The ⁶G terms of g¹¹ with contact repulsion: a test of Hund's first rule by pair counting

Eleven spin-½ fermions occupy the 18 states of one l = 4 shell, without spin–orbit coupling. With n_λ the number of pairs of orbital angular momentum λ,
H = 100 n₀ + 26 n₂ + 16 n₄ + 14 n₆ + 20 n₈,
scaled and rounded from a contact repulsion. Bound E, the lowest of the seven ⁶G terms, and compare it with the term that Hund's rules pick.

Bounds are rounded outwards (lower ones down, upper ones up), and the distance to Hund's term up. Gaps and percentages come from the printed numbers.

Hund's term ⁸K occurs once and contains the determinant with m = 4, …, −4 up and m = 4, 3 down. That has n₀ = 2/9, n₁ = 11/3, n₂ = 10/9, n₃ = 77/9, n₄ = 2, n₅ = 121/9, n₆ = 26/9, n₇ = 58/3 and n₈ = 34/9, so E(⁸K) ≈ 199.11.

Minimizing ⟨H⟩ over mean n_λ ≥ 0, under conditions that every state obeys, bounds E from below. Of the 55 pairs, spin 5/2 makes Y = n₁ + n₃ + n₅ + n₇ = S(S + 1)/2 + 3·11·9/8 = 83/2 triplets. L = 4 fixes X = 2 n₁ + 6 n₂ + 12 n₃ + 20 n₄ + 30 n₅ + 42 n₆ + 56 n₇ + 72 n₈ at 20 + 11·9·20 = 2000. So E ≥ 189.0, at n₅ = 891/26, n₆ = 27/2 and n₇ = 94/13. The squares of the charge and spin multipoles of rank k ≤ 8 can't be negative: G_k = 11 + 2 Σ R_k n_λ ≥ 0 and G′_k = 33 + 2 (Σ_(λ odd) − 3 Σ_(λ even)) R_k n_λ ≥ 0, with the 6j symbol R_k = 9(−1)^λ{4 4 λ; 4 4 k}. The seven holes form pairs too. In a channel of w = 2λ + 1 (singlet) or 3(2λ + 1) (triplet) states, reordering the operators counts h_λ = n_λ + w(1 − 2·11/18) ≥ 0 of them, so n₀ ≥ 2/9, n₁ ≥ 2, n₂ ≥ 10/9, n₃ ≥ 14/3, n₄ ≥ 2, n₅ ≥ 22/3, n₆ ≥ 26/9, n₇ ≥ 10 and n₈ ≥ 34/9. With v particles unpaired (the seniority), the quasi-spin Casimir gives n₀ = (11 − v)(9 − v)/36. The levels divide into 2 with v = 5 and 5 with v = 7, so n₀ ≤ 2/3.

Each step imposes the violated condition that raises the bound most. Only the closest runners-up are named, and bounds come from the unrounded minima.
1. Imposing n₈ ≥ 34/9 gives E ≥ 211.6, at n₅ ≈ 38.63, n₆ = 175/18, n₇ = 112/39 and n₈ = 34/9. In its place, n₀ ≥ 2/9 would give 208.1, n₂ ≥ 10/9 would give 202.3 and n₄ ≥ 2 would give 193.0.
2. Imposing n₀ ≥ 2/9 gives E ≥ 230.7, at n₀ = 2/9, n₅ = 995/26, n₆ = 19/2, n₇ = 42/13 and n₈ = 34/9. In its place, n₂ ≥ 10/9 would give 225.0, n₄ ≥ 2 would give 215.6 and G′₁ (which was −5.1) would give 213.9.
3. Imposing n₂ ≥ 10/9 gives E ≥ 244.1, at n₀ = 2/9, n₂ = 10/9, n₅ = 955/26, n₆ = 151/18, n₇ = 62/13 and n₈ = 34/9. In its place, n₄ ≥ 2 would give 234.7.
4. Imposing n₄ ≥ 2 gives E ≥ 248.1, at n₀ = 2/9, n₂ = 10/9, n₄ = 2, n₅ = 911/26, n₆ = 115/18, n₇ = 84/13 and n₈ = 34/9. In its place, n₁ ≥ 2 would give no gain.
5. Imposing n₁ ≥ 2 gains nothing, but moves the minimum to n₀ = 2/9, n₁ = 2, n₂ = 10/9, n₄ = 2, n₅ = 803/26, n₆ = 115/18, n₇ = 112/13 and n₈ = 34/9.
6. Imposing n₃ ≥ 14/3 gains nothing, but moves the minimum to n₀ = 2/9, n₁ = 2, n₂ = 10/9, n₃ = 14/3, n₄ = 2, n₅ ≈ 22.99, n₆ = 115/18, n₇ = 154/13 and n₈ = 34/9.
7. G₂ = 11 + (1540 n₀ + 1309 n₁ + 883 n₂ + 334 n₃ − 230 n₄ − 665 n₅ − 791 n₆ − 392 n₇ + 784 n₈)/770 is −11.1 there. Imposing G₂ ≥ 0 gains nothing, but moves the minimum to n₀ = 2/9, n₁ = 2, n₂ = 10/9, n₃ ≈ 11.8316, n₄ = 2, n₅ ≈ 10.8618, n₆ = 115/18, n₇ ≈ 16.8065 and n₈ = 34/9.
8. G₄ = 11 + (2002 n₀ + 1001 n₁ − 299 n₂ − 949 n₃ − 467 n₄ + 581 n₅ + 721 n₆ − 784 n₇ + 196 n₈)/1001 is −0.555 there. Imposing G₄ ≥ 0 gains nothing, but moves the minimum to n₀ = 2/9, n₁ ≈ 2.15, n₂ = 10/9, n₃ ≈ 11.54, n₄ = 2, n₅ ≈ 11.04, n₆ = 115/18, n₇ ≈ 16.77 and n₈ = 34/9.
9. G₇ = 11 − (1430 n₀ − 572 n₁ − 364 n₂ + 728 n₃ − 560 n₄ + 260 n₅ − 76 n₆ + 13 n₇ − n₈)/715 is −0.98 there. Imposing G₇ ≥ 0 gains nothing, but moves the minimum to n₀ = 2/9, n₁ ≈ 2.72, n₂ = 10/9, n₃ ≈ 11.30, n₄ = 2, n₅ ≈ 10.26, n₆ = 115/18, n₇ ≈ 17.22 and n₈ = 34/9.
Now all 25 hold. The linear program's multipliers give a certificate, in which no term after the first is negative in this sector. Using Σ n_λ = 55,
H = 2233/9 + 6 h₈ + 86 h₀ + 12 h₂ + 2 h₄ − 14 (Y − 83/2) ≥ 2233/9.

The best ⁶G vector in 45 determinants, with n_λ ≈ 0.22, 3.50, 1.28, 9.01, 3.03, 12.04, 4.67, 16.96, 4.30, gives E ≤ 255.4. Its excess of 7.3 over 248.1 comes from the certificate's terms (multiplier times value in the unrounded state), led by 6·0.525 for h₈ (43%), 2·1.03 for h₄ (28%) and 12·0.168 for h₂ (28%). The other 1% is rounding. The linear program (7 ms) leaves a gap of 13% of 56.3, that vector's distance to ⁸K. For O cubic in the fermion operators, O†O + OO† ≥ 0 has no three-body part. These T1 and T2 conditions (0.1 s) raise the bound to 248.7 (gap 12%).
So 49.5 ≤ E − E(⁸K) ≤ 56.3, with the lower bound from the run with T1 and T2, whose own certificate isn't printed. The ⁶G terms obey Hund's first rule, as is proved from step 1 on.

Lower and upper bounds on the lowest term of each of these types, measured from ⁸K:
term | how many | linear program | + T1, T2 | at most
⁶S | 1 | 87.1 | 88.2 | 100.0
⁶P | 3 | 48.9 | 49.3 | 54.0
⁶D | 5 | 48.9 | 49.2 | 55.0
⁶F | 6 | 48.9 | 49.3 | 53.2
⁶G | 7 | 48.9 | 49.5 | 56.3
⁶H | 7 | 48.9 | 49.8 | 53.3
⁶I | 7 | 48.9 | 50.2 | 56.2
⁶K | 6 | 48.9 | 51.0 | 56.6
⁶L | 5 | 48.9 | 52.1 | 57.3